Li₄He¹³⁺ as a square pyramid: a lower bound from the local energy of a combination of Slater functions

An electron moves around these fixed nuclei, with positions (x, y, z) in bohr:
  1: charge 2 at (0, 0, 0.456)
  2: charge 3 at (0.495, 0, −0.034)
  3: charge 3 at (0, 0.495, −0.034)
  4: charge 3 at (−0.495, 0, −0.034)
  5: charge 3 at (0, −0.495, −0.034)
E is the ground-state energy. In atomic units, without the constant repulsion between the nuclei, H = −∇²/2 + V, where V is the sum over the nuclei of −(charge)/(distance from the nucleus). Write Δ for ∇².
A variational calculation with many Gaussians gives E ≈ −22.25 (computed). The task is to prove a lower bound without a basis set.

Terms that are alike share a coefficient, and are written as sums:
  Σ is over all the nuclei
  Σ_A is over nucleus 1
  Σ_B is over nuclei 2, 3, 4 and 5
  Σ_K is over the pairs (1, 2), (1, 3), (1, 4) and (1, 5), 0.70 apart
  Σ_L is over the pairs (2, 3), (2, 5), (3, 4) and (4, 5), 0.70 apart
  Σ_M is over the pairs (2, 4) and (3, 5), 0.99 apart
  Σ_T is over the triples (1, 2, 3), (1, 2, 5), (1, 3, 4) and (1, 4, 5)
  Σ_U is over the triples (1, 2, 4) and (1, 3, 5)
Inside a sum, a, b and d are the electron's distances from the first, second and third nucleus. So |∇a| = 1 and Δa = 2/a, and c = ∇a·∇b is the cosine of the angle between the directions to the two nuclei. Also r² = x² + y² + z².

For a positive function P, which may have cusps but no kink across a surface, the local energy of φ = P is
  W = Hφ/φ = V − ΔP/(2P).
For any state ψ, integration by parts gives ⟨ψ|H − W|ψ⟩ = ∫|∇ψ − ψ∇φ/φ|²/2 ≥ 0, so E ≥ inf W (Barta's inequality). If P is a linear combination of fixed functions, W ≥ a given bound is one linear constraint on the coefficients for each point, so the best bound comes from linear programs, and needs no integrals. Only a few constraints are active. Adding a multiple of f to P changes W at the rate ((V − W)f − Δf/2)/P. The sum of these rates, weighted by the active constraints' Lagrange multipliers, is the rate at which the best bound starts to change, so it gives the coefficient's sign. The exception is an f that outgrows P far away, as a negative coefficient would then make P negative. Limits are for ε → 0⁺. Where W diverges, the constraint is that its leading coefficient is not negative, and the rates are those of that coefficient. The rates use the printed coefficients. Multipliers and optimized values are only computed. The multipliers add up to 1, apart from those where W diverges, and negligible ones are left out. “Proved” means that P > 0 and W ≥ the bound were verified for all configurations by interval arithmetic on boxes, with 1/r as a coordinate far away, and with each pole bounded through its coefficient. Proved bounds are rounded down, and the gaps and their percentages come from the bounds and E as printed.

Far away, W tends to −k²/2 if P falls off as exp(−kr), so the bound can only approach E if k ≤ √(−2E) ≈ 6.67. Start with equal orbitals on all the nuclei, P = Σ(exp(−5.6a)). At a nucleus, W has a pole with coefficient 5.6/P minus the charge. For one nucleus of each kind:
  nucleus 1: P ≈ 1.081, coefficient 3.180
  nucleus 2: P ≈ 1.064, coefficient 2.263
No pole is negative, and E ≥ −32.8 is proved, which leaves a gap of 11 to the computed E. W is lowest at (0, 0, 0), 0.46 from nucleus 1, which is constraint (1).

Each new term comes from a scan of simple ones, with exponents and constants sized from the variational calculation. Every candidate in turn is added, with all the coefficients roughly optimized, and is set aside if that fails or makes them very large. One of the rest is picked by how close its bound comes to the computed E, with a penalty for a long formula. The other candidates shown are sampled afterwards, favouring those that gain, but leaving out any that beat it or nearly tie. Pairs of the candidates shown are tried too, though some may be skipped. A pair is kept only if it looks clearly better than those tried that include the term picked and have no tiny coefficient. The search also tries dropping a term that it added earlier. These tries are reported only when they are adopted.

Round 1. About 90 candidates are tried for a term βf, including these:
  f = Σ_M(exp(−2.8a − 2.8b)), Δf = Σ_M((−5.6/a − 5.6/b + 15.68(1 + c)) exp(−2.8a − 2.8b)).
  f = Σ_A(a exp(−5.6a)), Δf = Σ_A((2/a − 22.4 + 31.36a) exp(−5.6a)). It outgrows P far away, so β ≥ 0.
  f = Σ_U(exp(−1.9a − 1.9b − 1.9d)).
  f = Σ_K((a + b)² exp(−2.8a − 2.8b)), Δf = Σ_K((4(a + b)/a − 5.6(a + b)²/a + 4(a + b)/b − 5.6(a + b)²/b + 4(1 + c) − 22.4(1 + c)(a + b) + 15.68(1 + c)(a + b)²) exp(−2.8a − 2.8b)). It outgrows P far away, so β ≥ 0.
With all the coefficients optimized again:
  f | rate at (1) | best β | bound
  Σ_M(exp(−2.8a − 2.8b)) | 5.9 | 11 | −25.0
  Σ_A(a exp(−5.6a)) | 0.89 | 3.4 | −30.9
  Σ_U(exp(−1.9a − 1.9b − 1.9d)) | 5.7 | 15 | −25.2
  Σ_K((a + b)² exp(−2.8a − 2.8b)) | 6.7 | 2.3 | −28.0
Keep Σ_M(exp(−2.8a − 2.8b)), so that P = Σ(exp(−5.6a)) + β Σ_M(exp(−2.8a − 2.8b)).
With β = 10, E ≥ −25.1 is proved, which leaves a gap of 2.9.
At the optimum, the active constraint is:
  (1) (0.004, 0.158, 0.295), 0.23 from nucleus 1: multiplier 1

Round 2. About 90 candidates are tried for a term γf, including these:
  f = Σ_L(exp(−2.8a − 2.8b)), Δf = Σ_L((−5.6/a − 5.6/b + 15.68(1 + c)) exp(−2.8a − 2.8b)).
  f = Σ_A(exp(−10a)), Δf = Σ_A((100 − 20/a) exp(−10a)).
  f = Σ_L((a − b)² exp(−2.8a − 2.8b)), Δf = Σ_L((4(a − b)/a − 5.6(a − b)²/a − 4(a − b)/b − 5.6(a − b)²/b + 4(1 − c) + 15.68(1 + c)(a − b)²) exp(−2.8a − 2.8b)).
  f = Σ_T(exp(−1.9a − 1.9b − 1.9d)).
  f = Σ_K(exp(−2.8a − 2.8b)), Δf = Σ_K((−5.6/a − 5.6/b + 15.68(1 + c)) exp(−2.8a − 2.8b)).
With all the coefficients optimized again:
  f | rate at (1) | best γ | bound
  Σ_L(exp(−2.8a − 2.8b)) | −0.55 | −0.63 | −24.77
  Σ_A(exp(−10a)) | −0.93 | −0.34 | −24.76
  Σ_L((a − b)² exp(−2.8a − 2.8b)) | −0.18 | −2.6 | −24.61
  Σ_T(exp(−1.9a − 1.9b − 1.9d)) | 1.7 | 3.7 | −23.55
  Σ_K(exp(−2.8a − 2.8b)) | 3.1 | 0.74 | −23.92
Keep Σ_T(exp(−1.9a − 1.9b − 1.9d)), so that P = Σ(exp(−5.6a)) + β Σ_M(exp(−2.8a − 2.8b)) + γ Σ_T(exp(−1.9a − 1.9b − 1.9d)).
With γ = 4 and β = 8, E ≥ −23.57 is proved, which leaves a gap of 1.3.
At the optimum, the active constraint is:
  (1) (0.27, 0.48, −0.08), 0.27 from nucleus 3: multiplier 1

Round 3. About 90 candidates are tried for a term δf, including these:
  f = z² exp(−5.6√(0.2 + r²))/(0.2 + r²), Δf = (2/(0.2 + r²) − 39.2z²/((0.2 + r²)√(0.2 + r²)) − 14z²/(0.2 + r²)² + 31.36r²z²/(0.2 + r²)² + 28r²z²/((0.2 + r²)²√(0.2 + r²)) + 8r²z²/(0.2 + r²)³) exp(−5.6√(0.2 + r²)).
  f = Σ_L(exp(−4.48a − 1.12b) + exp(−1.12a − 4.48b)), Δf = Σ_L((−8.96/a − 2.24/b + 1.2544(17 + 8c)) exp(−4.48a − 1.12b) + (−2.24/a − 8.96/b + 1.2544(17 + 8c)) exp(−1.12a − 4.48b)).
  f = z² exp(−5.6√(0.5 + r²))/(0.5 + r²), Δf = (2/(0.5 + r²) − 39.2z²/((0.5 + r²)√(0.5 + r²)) − 14z²/(0.5 + r²)² + 31.36r²z²/(0.5 + r²)² + 28r²z²/((0.5 + r²)²√(0.5 + r²)) + 8r²z²/(0.5 + r²)³) exp(−5.6√(0.5 + r²)).
  f = Σ_B(exp(−5.6a)/(1 + a)), Δf = Σ_B((−11.2/(a(1 + a)) + 31.36/(1 + a) − 2/(a(1 + a)²) + 11.2/(1 + a)² + 2/(1 + a)³) exp(−5.6a)).
  f = Σ_L(b exp(−5.6a) + a exp(−5.6b)), Δf = Σ_L((2/b − 11.2b/a + 31.36b − 11.2c) exp(−5.6a) + (2/a − 11.2a/b + 31.36a − 11.2c) exp(−5.6b)). It outgrows P far away, so δ ≥ 0.
With all the coefficients optimized again:
  f | rate at (1) | best δ | bound
  z² exp(−5.6√(0.2 + r²))/(0.2 + r²) | −0.032 | −6.8 | −23.36
  Σ_L(exp(−4.48a − 1.12b) + exp(−1.12a − 4.48b)) | 1.1 | 1.8 | −22.79
  z² exp(−5.6√(0.5 + r²))/(0.5 + r²) | −0.0071 | −25 | −23.39
  Σ_B(exp(−5.6a)/(1 + a)) | −0.28 | −0.43 | −23.39
  Σ_L(b exp(−5.6a) + a exp(−5.6b)) | −0.049 | no gain (meaning under about 1% of what is left to gain)
Keep Σ_L(exp(−4.48a − 1.12b) + exp(−1.12a − 4.48b)), so that P = Σ(exp(−5.6a)) + β Σ_M(exp(−2.8a − 2.8b)) + γ Σ_T(exp(−1.9a − 1.9b − 1.9d)) + δ Σ_L(exp(−4.48a − 1.12b) + exp(−1.12a − 4.48b)).
With δ = 1.8, γ = 7 and β = 12, E ≥ −22.81 is proved, which leaves a gap of 0.56.
At the optimum, the active constraints are:
  (1) (0.32, 0.32, −0.25), 0.42 from nuclei 2 and 3: multiplier 0.52
  (2) (0, 0.24, 0.57), 0.27 from nucleus 1: multiplier 0.25
  (3) (0.61, 0, 0.21), 0.27 from nucleus 2: multiplier 0.23

Round 4. So far k = 5.6. Try other values in P = Σ(exp(−ka)) + β Σ_M(exp(−0.5ka − 0.5kb)) + γ Σ_T(exp(−ka/3 − kb/3 − kd/3)) + δ Σ_L(exp(−0.8ka − 0.2kb) + exp(−0.2ka − 0.8kb)), with k/3 rounded up to two digits, optimizing the coefficients for each:
  k = 4.8: set aside (meaning that the optimization failed, or made a coefficient far larger)
  k = 5.3: set aside
  k = 5.6: −22.79
  k = 5.8: −23.27
  k = 6.2: −24.37
  k = 6.6: set aside
So k stays at 5.6.

Round 5. About 90 candidates are tried for a term ηf, including these:
  f = Σ_U(exp(−1.9a − 1.9b − 1.9d)).
  f = Σ_M((a − b) exp(−5.6a) + (b − a) exp(−5.6b)), Δf = Σ_M((2/a − 11.2(a − b)/a − 2/b + 11.2(c − 1) + 31.36(a − b)) exp(−5.6a) + (−2/a + 2/b − 11.2(b − a)/b + 11.2(c − 1) + 31.36(b − a)) exp(−5.6b)).
  f = Σ_L((a + b) exp(−2.8a − 2.8b)), Δf = Σ_L((2/a − 5.6(a + b)/a + 2/b − 5.6(a + b)/b − 11.2(1 + c) + 15.68(1 + c)(a + b)) exp(−2.8a − 2.8b)). It outgrows P far away, so η ≥ 0.
  f = Σ_L(exp(−5.6b)/(0.5 + a) + exp(−5.6a)/(0.5 + b)), Δf = Σ_L((−11.2/(a(0.5 + b)) + 31.36/(0.5 + b) − 2/(b(0.5 + b)²) + 11.2c/(0.5 + b)² + 2/(0.5 + b)³) exp(−5.6a) + (−11.2/(b(0.5 + a)) + 31.36/(0.5 + a) − 2/(a(0.5 + a)²) + 11.2c/(0.5 + a)² + 2/(0.5 + a)³) exp(−5.6b)).
  f = Σ_A(a² exp(−5.6a)), Δf = Σ_A((6 − 33.6a + 31.36a²) exp(−5.6a)). It outgrows P far away, so η ≥ 0.
  f = Σ_L(exp(−5.6b)/(1 + a) + exp(−5.6a)/(1 + b)), Δf = Σ_L((−11.2/(a(1 + b)) + 31.36/(1 + b) − 2/(b(1 + b)²) + 11.2c/(1 + b)² + 2/(1 + b)³) exp(−5.6a) + (−11.2/(b(1 + a)) + 31.36/(1 + a) − 2/(a(1 + a)²) + 11.2c/(1 + a)² + 2/(1 + a)³) exp(−5.6b)).
With all the coefficients optimized again:
  f | rates at (1), (2), (3) | weighted sum | best η | bound
  Σ_U(exp(−1.9a − 1.9b − 1.9d)) | −0.025, 0.065, −0.037 | −0.0053 | −3.1 | −22.78
  Σ_M((a − b) exp(−5.6a) + (b − a) exp(−5.6b)) | 0.55, 0.15, −0.45 | 0.22 | 0.19 | −22.77
  Σ_L((a + b) exp(−2.8a − 2.8b)) | 0.27, −0.054, 0.16 | 0.16 | 1.7 | −22.65
  Σ_L(exp(−5.6b)/(0.5 + a) + exp(−5.6a)/(0.5 + b)) | −0.43, −0.52, 0.031 | −0.35 | −0.68 | −22.58
  Σ_A(a² exp(−5.6a)) | −0.0010, 0.055, 0.0099 | 0.016 | 0.79 | −22.79
  Σ_L(exp(−5.6b)/(1 + a) + exp(−5.6a)/(1 + b)) | −0.34, −0.35, 0.15 | −0.23 | −0.84 | −22.65
Keep Σ_L(exp(−5.6b)/(0.5 + a) + exp(−5.6a)/(0.5 + b)), so that P = Σ(exp(−5.6a)) + β Σ_M(exp(−2.8a − 2.8b)) + γ Σ_T(exp(−1.9a − 1.9b − 1.9d)) + δ Σ_L(exp(−4.48a − 1.12b) + exp(−1.12a − 4.48b)) + η Σ_L(exp(−5.6b)/(0.5 + a) + exp(−5.6a)/(0.5 + b)).
With η = −0.7, δ = 2, γ = 4.6 and β = 7.2, E ≥ −22.59 is proved, which leaves a gap of 0.34.
At the optimum, the active constraints are:
  (1) (0.24, 0.24, −0.18), 0.38 from nuclei 2 and 3: multiplier 0.48
  (2) (0.33, 0, 0.47), 0.33 from nucleus 1: multiplier 0.39
  (3) (0, 0.58, 0.04), 0.11 from nucleus 3: multiplier 0.13

Round 6. About 90 candidates are tried for a term ζf, including these:
  f = Σ_K(exp(−7.5a − 7.5b)), Δf = Σ_K((−15/a − 15/b + 112.5(1 + c)) exp(−7.5a − 7.5b)).
  f = Σ_K(exp(−5.6a)/(0.5 + b)), Δf = Σ_K((−11.2/(a(0.5 + b)) + 31.36/(0.5 + b) − 2/(b(0.5 + b)²) + 11.2c/(0.5 + b)² + 2/(0.5 + b)³) exp(−5.6a)).
  f = Σ_U(abd exp(−1.9a − 1.9b − 1.9d)).
  f = Σ_T((a + b + d) exp(−1.9a − 1.9b − 1.9d)).
  f = Σ_K(a exp(−5.6b)), Δf = Σ_K((2/a − 11.2a/b + 31.36a − 11.2c) exp(−5.6b)). It outgrows P far away, so ζ ≥ 0.
  f = z² exp(−10√(0.2 + r²)), Δf = (2 + 100r²z²/(0.2 + r²) + 10r²z²/((0.2 + r²)√(0.2 + r²)) − 70z²/√(0.2 + r²)) exp(−10√(0.2 + r²)).
  f = Σ_A(a exp(−15a)), Δf = Σ_A((2/a − 60 + 225a) exp(−15a)).
With all the coefficients optimized again:
  f | rates at (1), (2), (3) | weighted sum | best ζ | bound
  Σ_K(exp(−7.5a − 7.5b)) | −0.014, −0.029, −0.011 | −0.019 | −2.6 | −22.55
  Σ_K(exp(−5.6a)/(0.5 + b)) | −0.43, 0.26, −0.79 | −0.21 | −0.064 | −22.57
  Σ_U(abd exp(−1.9a − 1.9b − 1.9d)) | 0.00214, 0.0368, −0.104 | 0.0019 | no gain
  Σ_T((a + b + d) exp(−1.9a − 1.9b − 1.9d)) | 0.023, 0.72, −0.87 | 0.18 | 0.19 | −22.56
  Σ_K(a exp(−5.6b)) | −0.429, −0.335, 2.85 | 0.034 | no gain
  z² exp(−10√(0.2 + r²)) | 0.0000018, 0.0010, −0.00033 | 0.00035 | 32 | −22.57
  Σ_A(a exp(−15a)) | −0.00056, −0.059, −0.00072 | −0.023 | −3.2 | −22.52
Keep Σ_A(a exp(−15a)), so that P = Σ(exp(−5.6a)) + β Σ_M(exp(−2.8a − 2.8b)) + γ Σ_T(exp(−1.9a − 1.9b − 1.9d)) + δ Σ_L(exp(−4.48a − 1.12b) + exp(−1.12a − 4.48b)) + η Σ_L(exp(−5.6b)/(0.5 + a) + exp(−5.6a)/(0.5 + b)) + ζ Σ_A(a exp(−15a)).
With ζ = −3.2, η = −0.7, δ = 2.1, γ = 4.5 and β = 7.85, E ≥ −22.53 is proved, which leaves a gap of 0.28.

In all, P = Σ(exp(−5.6a)) + 7.85 Σ_M(exp(−2.8a − 2.8b)) + 4.5 Σ_T(exp(−1.9a − 1.9b − 1.9d)) + 2.1 Σ_L(exp(−4.48a − 1.12b) + exp(−1.12a − 4.48b)) − 0.7 Σ_L(exp(−5.6b)/(0.5 + a) + exp(−5.6a)/(0.5 + b)) − 3.2 Σ_A(a exp(−15a))
gives E ≥ −22.53. The gap is 1.3% of the binding energy, −E.